Necessary and sufficient conditions for the well e^(−r) − e^(−2r)/2 to bind

In the continuum in three dimensions, H = −∇² − g v(r) (ħ = 1, mass ½), with v(r) = e^(−r) − e^(−2r)/2. For angular momenta ℓ = 0, 1, 2, 4, 6, 7 and 12, bound the coupling at which the first bound state appears.

Bounds and their coefficients are rounded outwards (lower bounds down, sufficient couplings up). The table of lower bounds and the errors come from the printed numbers.

With t = ln r and λ = ℓ + ½, a sector binds exactly when some w(t), which stands for √r times the radial function, has ∫(w′² + λ²w²) dt < g∫q w² dt, where q = r²v. Hölder's inequality and the sharp Sobolev inequality on the line then require g^p I(p) ≥ C(2λ)^(2p−1), with I(p) = ∫q^p dt and C = p^p Γ(p)²/((p − 1)^(p−1) Γ(2p)) (Glaser–Martin–Grosse–Thirring). p = 1 is Bargmann's condition.

I(1) = ∫ [r e^(−r) − r e^(−2r)/2] dr = 1 − 1/8 = 7/8 = 0.875, so g ≥ 16λ/7
I(5/4) = ∫ r^(3/2) (e^(−r) − e^(−2r)/2)^(5/4) dr ≈ 0.654477, so g ≥ 3.6194λ^(6/5)
I(3/2) = ∫ r²(e^(−r) − e^(−2r)/2)^(3/2) dr ≈ 0.501158, so g ≥ 4.0476λ^(4/3)
I(2) = ∫ [r³e^(−2r) − r³e^(−3r) + r³e^(−4r)/4] dr = 3/8 − 2/27 + 3/512 = 4241/13824 ≈ 0.306785, so g ≥ 4.1694λ^(3/2)
I(3) = ∫ [r⁵e^(−3r) − 3r⁵e^(−4r)/2 + 3r⁵e^(−5r)/4 − r⁵e^(−6r)/8] dr = 40/243 − 45/1024 + 18/3125 − 5/15552 ≈ 0.126102, so g ≥ 3.8506λ^(5/3)
I(4) = ∫ [r⁷e^(−4r) − 2r⁷e^(−5r) + 3r⁷e^(−6r)/2 − r⁷e^(−7r)/2 + r⁷e^(−8r)/16] dr = 315/4096 − 2016/78125 + 35/7776 − 360/823543 + 315/16777216 ≈ 0.0551822, so g ≥ 3.5402λ^(7/4)
I(6) = ∫ [r¹¹e^(−6r) − 3r¹¹e^(−7r) + 15r¹¹e^(−8r)/4 − 5r¹¹e^(−9r)/2 + 15r¹¹e^(−10r)/16 − 3r¹¹e^(−11r)/16 + r¹¹e^(−12r)/64] dr ≈ 0.01154586, so g ≥ 3.1383λ^(11/6)
p → ∞ is Hardy's bound. q peaks at r ≈ 2.13, where dq/dr = r(r − 1)e^(−2r) − r(r − 2)e^(−r) vanishes, and q ≤ 0.50712 gives g ≥ 1.9719λ².

The resulting lower bounds on g are:
ℓ | p = 1 | 5/4 | 3/2 | 2 | 3 | 4 | 6 | ∞
0 | 1.14 | 1.575 | 1.606 | 1.47 | 1.21 | 1.05 | 0.880 | 0.492
1 | 3.42 | 5.88 | 6.95 | 7.659 | 7.56 | 7.19 | 6.59 | 4.43
2 | 5.71 | 10.8 | 13.7 | 16.4 | 17.732 | 17.59 | 16.83 | 12.3
4 | 10.2 | 22.0 | 30.0 | 39.8 | 47.2 | 49.22 | 49.45 | 39.9
6 | 14.8 | 34.2 | 49.1 | 69.0 | 87.1 | 93.6 | 97.05 | 83.3
7 | 17.1 | 40.6 | 59.4 | 85.6 | 110 | 120.3 | 126.17 | 110
12 | 28.5 | 74.9 | 117 | 184 | 259 | 294 | 321 | 308

As v never rises, the s wave also needs √g ∫√v dr ≥ π/2 (Calogero–Cohn), and ∫√v dr ≈ 1.81783 gives g ≥ 0.74. Martin's s-wave condition is g² ∫v dr ∫r²v dr ≥ 1. Here ∫v dr = 1 − 1/4 = 3/4 = 0.75 and ∫r²v dr = 2 − 1/8 = 15/8 = 1.875, so g ≥ 0.84.

Any trial w gives a sufficient coupling, the left side's integral over the right's. Calogero's has a kink at r = R, and the Sobolev optimizers are smooth.
ℓ = 0: √min(r/R, R/r) with R = 1.9 gives 1/0.53733, or 1.87. √sech(ln(r/1.8)) gives (3π/8)/0.725788, or 1.6232.
ℓ = 1: min(r/R, R/r)^(3/2) with R = 2 gives 3/0.28430, or 10.56. sech(3 ln(r/2)/2) gives 4/0.512722, or 7.802.
ℓ = 2: min(r/R, R/r)^(5/2) with R = 2.1 gives 5/0.18782, or 26.7. sech²(5 ln(r/2)/4) gives 8/0.449130, or 17.813.
ℓ = 4: min(r/R, R/r)^(9/2) with R = 2.1 gives 9/0.10972, or 82.1. sech⁵(9 ln(r/2)/10) gives (1536/77)/0.400204, or 49.85.
ℓ = 6: min(r/R, R/r)^(13/2) with R = 2.1 gives 13/0.076984, or 168.9. sech⁵(13 ln(r/2.1)/10) gives (6656/231)/0.295676, or 97.46.
ℓ = 7: min(r/R, R/r)^(15/2) with R = 2.1 gives 15/0.066932, or 225. sech⁸(15 ln(r/2.1)/16) gives (98304/2431)/0.317840, or 127.23.
ℓ = 12: min(r/R, R/r)^(25/2) with R = 2.1 gives 25/0.040412, or 619. sech⁸(25 ln(r/2.1)/16) gives (163840/2431)/0.200401, or 336.4.

A validated node count gives the true thresholds, and relative errors are measured from the middle of its interval. The table has them for the better upper bound and for the best finite p above. Its last columns share out the latter's loss, unless that is negligible, between the two inequalities, in the true state (uncertified).
ℓ | between | upper bound's error | p | its error | Hölder's share | Sobolev's
0 | 1.61910 and 1.61911 | 0.25% | 3/2 | 0.81% | 80% | 20%
1 | 7.7505 and 7.7506 | 0.66% | 2 | 1.2% | 64% | 36%
2 | 17.7874 and 17.7875 | 0.14% | 3 | 0.31% | 70% | 30%
4 | 49.655 and 49.656 | 0.39% | 6 | 0.41% | 56% | 44%
6 | 97.283 and 97.284 | 0.18% | 6 | 0.24% | 58% | 42%
7 | 127.010 and 127.011 | 0.17% | 6 | 0.66% | 54% | 46%
12 | 334.79 and 334.80 | 0.48% | 6 | 4.1% | 53% | 47%